Exactly solvable pieces for the spin-1 Heisenberg model on the triangular kagome lattice, J = (1, −1/3)

Spins 1 sit on the infinite triangular kagome lattice (a kagome lattice with a small triangle set into each triangle). Its 2D cell has nine sites (A1 to A3, B1 to B6), and B5(0,−1) is B5 shifted by (0,−1) cells. Each cell's 18 bonds form two symmetry classes:
class 1, J₁ = 1: A1–B1, A1–B3, A1–B5(0,−1), A1–B6(0,−1), A2–B1, A2–B2, A2–B4, A2–B5, A3–B2, A3–B3, A3–B4(−1,0), A3–B6(−1,0) (making a connected net)
class 2, J₂ = −1/3: B1–B2, B1–B3, B2–B3, B4–B5, B4–B6, B5–B6 (making triangles)
H = Σ J Sᵢ·Sⱼ counts each bond once, with ħ = 1. Bound the ground-state energy per site, e.

Decimal bounds are rounded outwards (lower ones down, upper ones up). Gaps and percentages come from the printed numbers.

Let cₖ be the mean of ⟨S·S⟩ over class k. The classes have 4/3 and 2/3 bonds per site, so e = (4/3)c₁ − (2/9)c₂. An operator inequality on a small piece, averaged over its symmetry copies, constrains c₁ and c₂ in any state. Minimizing e under such constraints gives a lower bound. A piece's sites are numbered as listed, and a sum of spins shares its letter with its quantum number.

Single bonds allow −2 ≤ c₁, c₂ ≤ 1, so e ≥ −26/9, with the optimum c = (−2, 1).

Stars.
(a) On the four-arm star {A1, B1, B3, B5(0,−1), B6(0,−1)}, K = S₂+S₃+S₄+S₅ and T = S₁+K give S₁·K = (1/2)T(T+1) − (1/2)K(K+1) − 1, with minimum −5 at (K, T) = (4, 3) (next −4 at (3, 2), then −3 at (2, 1)). Its four bonds of class 1 give 4c₁ ≥ −5, which the last optimum's −8 violates.
By c₂ ≤ 1 and (a), e = (2/9)(−c₂) + (1/3)(4c₁) ≥ −2/9 − 5/3 = −17/9, now at c = (−5/4, 1).

Simplices gain nothing, as c = (−5/4, 1) still satisfies both inequalities kept for these pieces: 2c₁ + c₂ ≥ −3, from equal weights on the triangle {A2, B1, B2}; and 3c₂ ≥ −3, from equal weights on the triangle {B1, B2, B3}.

Complete multipartite pieces gain nothing, as c = (−5/4, 1) still satisfies the one inequality kept for these pieces: 2c₁ + 2c₂ ≥ −6, from equal weights on the square {A1, B2, B1, B3} (opposite corners first).

Pieces with weighted inner bonds.
(b) On the bow tie {A1, B1, B3, B5(0,−1), B6(0,−1)}, K = S₂+S₃, L = S₄+S₅, M = K+L and T = S₁+M give 2S₁·M + S₄·S₅ + S₂·S₃ = T(T+1) − M(M+1) + (1/2)L(L+1) + (1/2)K(K+1) − 6, with minimum −8 at (K, L, M, T) = (1, 1, 2, 1), (1, 2, 3, 2) and (2, 2, 4, 3) (next −7 at (0, 1, 1, 0) and (0, 2, 2, 1)), up to swapping like groups of sites. Its bonds 1–2, 1–3, 1–4, 1–5 (class 1) and 2–3, 4–5 (class 2), counted with their weights, give 8c₁ + 2c₂ ≥ −8, which the last optimum's −8 just meets.
They gain nothing, as c = (−5/4, 1) still satisfies all 30 inequalities kept for these pieces. The others aren't listed here.

Trial states give upper bounds.
Put B1, B2, B3, B4, B5 and B6 down and A1, A2 and A3 up in every cell. Then 12 of 12 and 0 of 6 bonds are antiparallel, so c = (−1, 1) and e ≤ −14/9 < −1.5555.
On each antiparallel bond, with i up and j down, now apply exp(−2iθ SˣᵢSʸⱼ), and write s = sin θ, u = cos θ. These gates commute, and a partner of spin S shortens a site's mean spin by u^(2S). Summing 2S over a site's partners gives m = 8 (A1, A2, A3) and 4 (B1, B2, B3, B4, B5, B6). With g = uᵐ⁻¹, a gated bond's ⟨S·S⟩ is multiplied by gᵢgⱼ + s(gᵢ + gⱼ), and any other's by u^(2S) for each partner that its ends don't share:
  c₁ = −u¹⁰ − su³ − su⁷
  c₂ = u⁴
At s = 0.17, c ≈ (−1.17971, 0.94304) and e ≤ −1.7825.

Each row keeps the pieces above it, except in the last column. Gaps run from the exact fractions above to the −1.7825 of the gated state, relative to its magnitude.
pieces added | inequalities kept for these pieces (the strongest for each left side) | e ≥ | gap | e ≥ from these and single bonds
single bonds | 4 | −2.8889 | 62% | −2.8889
stars | 5 | −1.8889 | 6.0% | −1.8889
simplices | 2 | −1.8889 | 6.0% | −2.8889
complete multipartite pieces | 1 | −1.8889 | 6.0% | −2.8889
pieces with weighted inner bonds | 30 | −1.8889 | 6.0% | −1.8889
The last column also rests on:
  for pieces with weighted inner bonds, e = (5/9)(−c₂) + (1/6)(8c₁ + 2c₂) ≥ −5/9 − 4/3 = −17/9
Of the inequalities kept in all rows together, 33 aren't printed above, as no bound in the table needs them.

So −1.8889 ≤ e ≤ −1.7825. The gated state leaves slack 0.0570 in c₂ ≤ 1 and 0.2812 in (a). Multiplied by 2/9 and 1/3, that is 12% and 88% of the gap of 0.1064. With e ≤ −1.7825, single bonds and the lettered inequalities force −1.250 ≤ c₁ ≤ −1.170; c₂ ≥ 0.808. Separable pairs have c₁ ≥ −1, so there are entangled bonds in class 1.